Weighted Anderson clusters for the spin-1 Heisenberg asymmetric sawtooth chain

Each cell n ∈ ℤ has spins aₙ and bₙ of length 1 (ħ = 1), and

H = Σₙ [aₙ·bₙ + 0.5 bₙ·aₙ₊₁ + 0.25 aₙ·aₙ₊₁].

Bound the ground-state energy per cell, e, by sharing each coupling among its copies in a finite cluster, equally and then optimally.

Gaps come from the printed, rounded bounds.

If the translates of K add up to H, then e is at least K's lowest level. All bounds are verified and rounded outwards. On the consecutive sites a₁, b₁, a₂, equal shares give

K = a₁·b₁ + (1/2) b₁·a₂ + (1/4) a₁·a₂.

For total spin 1, with a₁ + b₁ of length 0, 1 or 2, the matrix is [[−2, √3/6, 0], [√3/6, −11/8, √15/24], [0, √15/24, −1/8]]. The sectors of K begin at −1.75 for total spin 0 (1 multiplet), −2.115 for 1 (3), −√7/4 ≈ −0.661 for 2 (2) and 1.75 for 3 (1). The lowest is a root of 32λ³ + 112λ² + 98λ + 9. So e ≥ −2.115.

On the consecutive sites a₁, b₁, a₂, b₂, a₃ (written a₁…a₃), equal shares give

K = (1/2) (a₁·b₁ + a₂·b₂) + (1/4) (b₁·a₂ + b₂·a₃) + (1/8) (a₁·a₂ + a₂·a₃).

The lowest sectors of K begin at −1.945 for total spin 0 (6 multiplets), −2.0914 for 1 (15), −1.596 for 2 (15) and −0.804 for 3 (10). So e ≥ −2.092.

The lowest multiplet has ⟨a₁·b₁⟩ = −1.93 and ⟨a₂·b₂⟩ = −1.80; ⟨b₁·a₂⟩ = −0.55 and ⟨b₂·a₃⟩ = −0.95; ⟨a₁·a₂⟩ = 0.48 and ⟨a₂·a₃⟩ = 0.75. To first order, moving part of a positive coupling to a copy with a higher mean raises the level, though the joint optimum need not follow this for every copy. Optimizing and rounding gives

K = 0.3 a₁·b₁ + 0.7 a₂·b₂ + 0.3 b₁·a₂ + 0.2 b₂·a₃ + 0.15 a₁·a₂ + 0.1 a₂·a₃.

The lowest sectors of K begin at −1.969 for total spin 0, −2.0744 for 1, −1.796 for 2 and −1.307 for 3. So e ≥ −2.075.

Matrix-product states of bond dimension χ give e ≤ −1.898 (χ = 2), −2.0532 (χ = 4), −2.0552 (χ = 8) and −2.0553 (χ = 16 to 48). For 8 of the 13 clusters tried, picked by their results, the table has the lower bound with equal shares, that level's total spin, and the bound with optimized shares. A gap is the distance to −2.0553 as a fraction of |e| ≈ 2.0553.

cluster | spins | states | equal shares | total spin | gap | optimized | gap | time
a₁b₁a₂ | 3 | 27 | −2.115 | 1 | 2.9% | −2.115 | 2.9% | 0.01 s
a₁…b₂ | 4 | 81 | −2.115 | 0 | 2.9% | −2.115 | 2.9% | 0.01 s
a₁…a₃ | 5 | 243 | −2.092 | 1 | 1.8% | −2.075 | 0.96% | 0.03 s
a₁…b₃ | 6 | 729 | −2.091 | 0 | 1.7% | −2.075 | 0.96% | 0.04 s
a₁…a₄ | 7 | 2187 | −2.081 | 1 | 1.3% | −2.0624 | 0.35% | 0.08 s
a₁…b₄ | 8 | 6561 | −2.081 | 0 | 1.3% | −2.0624 | 0.35% | 0.3 s
a₁…a₅ | 9 | 19683 | −2.075 | 1 | 0.96% | −2.0582 | 0.14% | 1 s
b₁…b₅ | 9 | 19683 | −2.115 | 1 | 2.9% | −2.0584 | 0.15% | 0.9 s

So −2.0582 ≤ e ≤ −2.0553. The lower bound comes from the row a₁…a₅, by a separate certificate that is not printed. Optimized, a₁…a₄ already beats the −2.075 of nine spins with equal shares. On a₁…a₄ optimizing gains 0.0186. With the rest kept equal, reweighting aₙ·bₙ alone recovers 72% of the unrounded gain; bₙ·aₙ₊₁ alone, 53%; aₙ·aₙ₊₁ alone, 42% (separate gains need not add up).

On a₁…a₅, the rounded shares below, listed from left to right, prove e ≥ −2.0584. This cluster's −2.0582 in the table above uses the shares before rounding. At the optimum, some state of the lowest level gives all copies of a term one mean. The means are uncertified.

term | copies' means at equal shares | new shares | common mean at the optimum | trial state
aₙ·bₙ | −1.96, −1.91, −1.88, −1.79 | 0.04, 0.29, 0.43, 0.24 | −1.901 | −1.919
bₙ·aₙ₊₁ | −0.46, −0.51, −0.61, −0.97 | 0.07, 0.17, 0.18, 0.08 | −0.536 | −0.478
aₙ·aₙ₊₁ | 0.41, 0.43, 0.49, 0.75 | 0.03, 0.08, 0.09, 0.05 | 0.442 | 0.410

Periodic rings have the uncertified energies per cell −2.0743 for 3 cells (below [−2.0582, −2.0553]), −2.0623 for 4 (below) and −2.058129 for 5 (inside).

With coupling J on aₙ·aₙ₊₁, the cluster a₁…a₃ has these rounded best shares. The upper bounds use χ ≤ 16.

J | equal-share bound | shares of aₙ·bₙ | bₙ·aₙ₊₁ | aₙ·aₙ₊₁ | e ≥ | e ≤
0.125 | −2.176 | 0.25, 0.75 | 0.25, 0.25 | 0, 0.125 | −2.151 | −2.115
0.375 | −2.027 | 0.32, 0.68 | 0.32, 0.18 | 0.24, 0.135 | −2.0206 | −2.0147
0.5 | −2 | 0.5, 0.5 | 0.25, 0.25 | 0.25, 0.25 | −2 | −1.999999
0.75 | −2.160 | 0.2, 0.8 | 0.25, 0.25 | 0.35, 0.4 | −2.079 | −2.062